A moment bootstrap for the Hubbard model on a chain with four-rings and three sites per cell at n = 5/9

Spin-½ electrons move on an infinite one-dimensional lattice with sites A, B and C in each cell. Each cell's bonds, with the far end's cell offset in brackets, are of three types:
  α: A–B
  β: A–C, B–C(1)
  γ: A–A(1), B–B(1)
Coordination numbers are 4 for A and B, and 2 for C.

  H = −Σ_bonds t T_ij + Σ_sites U d_i,

with T_ij = Σ_σ (c†_iσ c_jσ + h.c.), n_i = n_i↑ + n_i↓ and d_i = n_i↑ n_i↓. Here t = 1 and U = 5. There are n = 5/9 electrons per site, or 5/3 per cell, and e is the ground-state energy per site. Which families of operators raise the lower bound on e most?

Bounds on e are rounded outwards (lower ones down, upper ones up). Gaps and percentages come from the rounded bounds.

For any operators O_a, the matrix ⟨O_a† O_b⟩ is positive semidefinite. The expectation values (moments) of a ground state averaged over the symmetries of H obey this. So the least energy of all symmetric moments that do, and that have the given density, is a lower bound, which a sum of squares certifies. Sites are named by position, so B1 is site B of cell 1. The equations of motion
  [c↑(A1), H] = −[c↑(A0) + c↑(B1) + c↑(C1) + c↑(A2)] + 5 n↓(A1) c↑(A1),
  [c↑(C1), H] = −[c↑(B0) + c↑(A1)] + 5 n↓(C1) c↑(C1)
suggest which O to try.

Positive density matrices on single bonds, kept throughout, give e ≥ −1.7606. At that optimum the amplitudes g = ⟨c†_i↑ c_j↑⟩ around site A have Σg² = 3 × 0.2912² + 0.2631² ≈ 0.324, above Pauli's limit ⟨n↑⟩(1 − ⟨n↑⟩) = 0.299 × 0.701 ≈ 0.210. Operators are taken from windows: those of radius 0 to 2, counted in bonds, around the site A0 hold 1, 5 and 11 sites. Taking as O every c_i and c†_i in the largest window gives −1.2432. That optimum has Σg² = 0.159² + 0.193² + 2 × 0.194² ≈ 0.138. The site is empty, spin up, spin down or doubly occupied with probabilities 0.35694, 0.321315, 0.321315 and 0.00043, for which Cauchy–Schwarz allows 0.321315(√0.35694 + √0.00043)² ≈ 0.123, so no state has these moments. Adding b_iσ = (2n_i,−σ − 1)c_iσ gives −1.1079. With windows of radius 0, 1 and 2 this bound is −1.7606, −1.3430 and −1.1079.

Upper bounds come from trial states. Uncorrelated sites, filled at random so as to minimize just the on-site terms, have energy 0. A Hartree–Fock state in a tripled cell (local spins up to 0.26, a net spin of 0.06 per site, densities that differ by up to 0.16 on equivalent sites) gives e ≤ −0.8718. Matrix-product states of bond dimension 16, 40 and 100 give e ≤ −0.9713, −0.9792 and −0.9813. A gap is the distance from a lower bound to −0.9813, relative to the energy 0.9813 gained over the uncorrelated sites.

Each round now tries every remaining family and keeps the best. One-site operators fill the window of radius 2, and the others that of radius 1, which has 4 bonds. Here a pair i, j is a bond; a triple i, j, k is any three connected sites; l is two bonds from i; ñ_i = n_i − 1; S is the spin. Adjoints and all spin components are included. The 3-site ρ is the density matrix of the sites A0 B0 C0 and A0 B0 A1. A ground state also has ⟨[H, O]⟩ = 0, which is tried for number-conserving O of low degree whose equation needs no new moments. Each entry is the rise of the rounded lower bound, in percent of the distance 0.1266 from −1.1079 to the upper bound, and 0 stands for anything under 0.05.
family | new moments at first | round 1 | round 2 | round 3 | round 4 | round 5 | round 6
{n_i, n_i², S_i, c†_i c_j} | 176 | 0.5 | 0 | 0.6 | 0.2 | 0 | 0
{c_i c_i, c_i c_j} | 56 | 0 | 0 | 0 | 0 | 0 | 0.1
ñ_i c_j | 131 | 4.8 | 2.3 | 3.0 | 3.6 | kept | kept
S_i c_j | 131 | 20.4 | kept | kept | kept | kept | kept
c†_i c_j c_j | 125 | 5.8 | 2.1 | 2.8 | 2.8 | 2.1 | kept
S_i S_j | 11 | 0 | 0 | 0 | 0 | 0 | 0
S_i b_j | 131 | 13.9 | 5.1 | 3.8 | 2.7 | 1.5 | 1.0
c_i c_j c_k | 149 | 0 | 0 | 0 | 0 | 0.2 | 0.2
ñ_i c_l | 188 | 3.2 | 1.7 | 4.3 | kept | kept | kept
S_i c_l | 201 | 15.3 | 15.7 | kept | kept | kept | kept
S_i S_l | 24 | 0 | 0 | 0 | 0 | 0 | 0
3-site ρ | 147 | 4.2 | 3.1 | 2.3 | 1.0 | 0.8 | 0.9
⟨[H, O]⟩ = 0 | 0 | 5.0 | 2.8 | 2.0 | 2.0 | 1.6 | 3.0
Once S_i c_l is in, the gain from ñ_i c_l grows from 1.7% to 4.3%.

In the ladder each row adds to those above it. The last columns are some uncertified means at one optimum. Sums and limits use their unrounded values.
added | moments | largest matrix | seconds for this solve alone | lower bound | gap | d_i on A and B | T_ij on α | T_ij on β | T_ij on γ | S_i·S_j on α | Σg² | its Cauchy–Schwarz limit
bonds only | 32 | 4 | <0.1 | −1.7606 | 79% | 0.030 | 1.165 | 1.052 | 1.165 | −0.102 | 0.324 | 0.185
c_i | 49 | 11 | <0.1 | −1.2432 | 27% | 0.0004 | 0.635 | 0.773 | 0.776 | −0.077 | 0.138 | 0.123
b_i | 92 | 22 | <0.1 | −1.1079 | 13% | 0.013 | 0.546 | 0.790 | 0.682 | −0.332 | 0.116 | 0.166
S_i c_j | 223 | 30 | <0.1 | −1.0821 | 10% | 0.019 | 0.598 | 0.794 | 0.645 | −0.058 | 0.114 | 0.174
S_i c_l | 452 | 42 | 0.2 | −1.0622 | 8.2% | 0.021 | 0.539 | 0.769 | 0.681 | −0.030 | 0.113 | 0.177
ñ_i c_l | 681 | 54 | 0.5 | −1.0568 | 7.7% | 0.022 | 0.522 | 0.758 | 0.697 | −0.030 | 0.114 | 0.178
ñ_i c_j | 786 | 62 | 0.6 | −1.0523 | 7.2% | 0.023 | 0.526 | 0.755 | 0.696 | −0.033 | 0.113 | 0.179
c†_i c_j c_j | 995 | 70 | 0.8 | −1.0496 | 7.0% | 0.023 | 0.516 | 0.752 | 0.699 | −0.035 | 0.113 | 0.178
⟨[H, O]⟩ = 0 | 995 | 70 | 0.8 | −1.0458 | 6.6% | 0.025 | 0.533 | 0.770 | 0.678 | −0.037 | 0.112 | 0.181
all the others at once | 1508 | 78 | 2 | −1.0435 | 6.3% | 0.025 | 0.537 | 0.773 | 0.670 | −0.041 | 0.111 | 0.181

From the bound −1.0458 after round 6, leaving out c_i costs 0.2481; b_i costs 0.0643; S_i c_l costs 0.0159; S_i c_j costs 0.0147; ñ_i c_l costs 0.0053; c†_i c_j c_j costs 0.0045; ⟨[H, O]⟩ = 0 costs 0.0038; ñ_i c_j costs 0.0034.

The gap 0.0622 of the best bound splits among the terms of H by the difference of their uncertified means:
term | coefficient per site | mean in the bound | in the best trial state | part of the gap
d_i on A and B | 10/3 | 0.02538 | 0.02429 | −0.0036
d_i on C | 5/3 | 0.00779 | 0.01810 | 0.0172
T_ij on α bonds | −1/3 | 0.53719 | 0.82181 | −0.0949
T_ij on β bonds | −2/3 | 0.77313 | 0.79535 | −0.0148
T_ij on γ bonds | −2/3 | 0.66984 | 0.43245 | 0.1583

Result: −1.0435 ≤ e ≤ −0.9813, a gap of 6.3%. The best mean-field energy found, −0.8718, is too high by 0.1095 to 0.1717.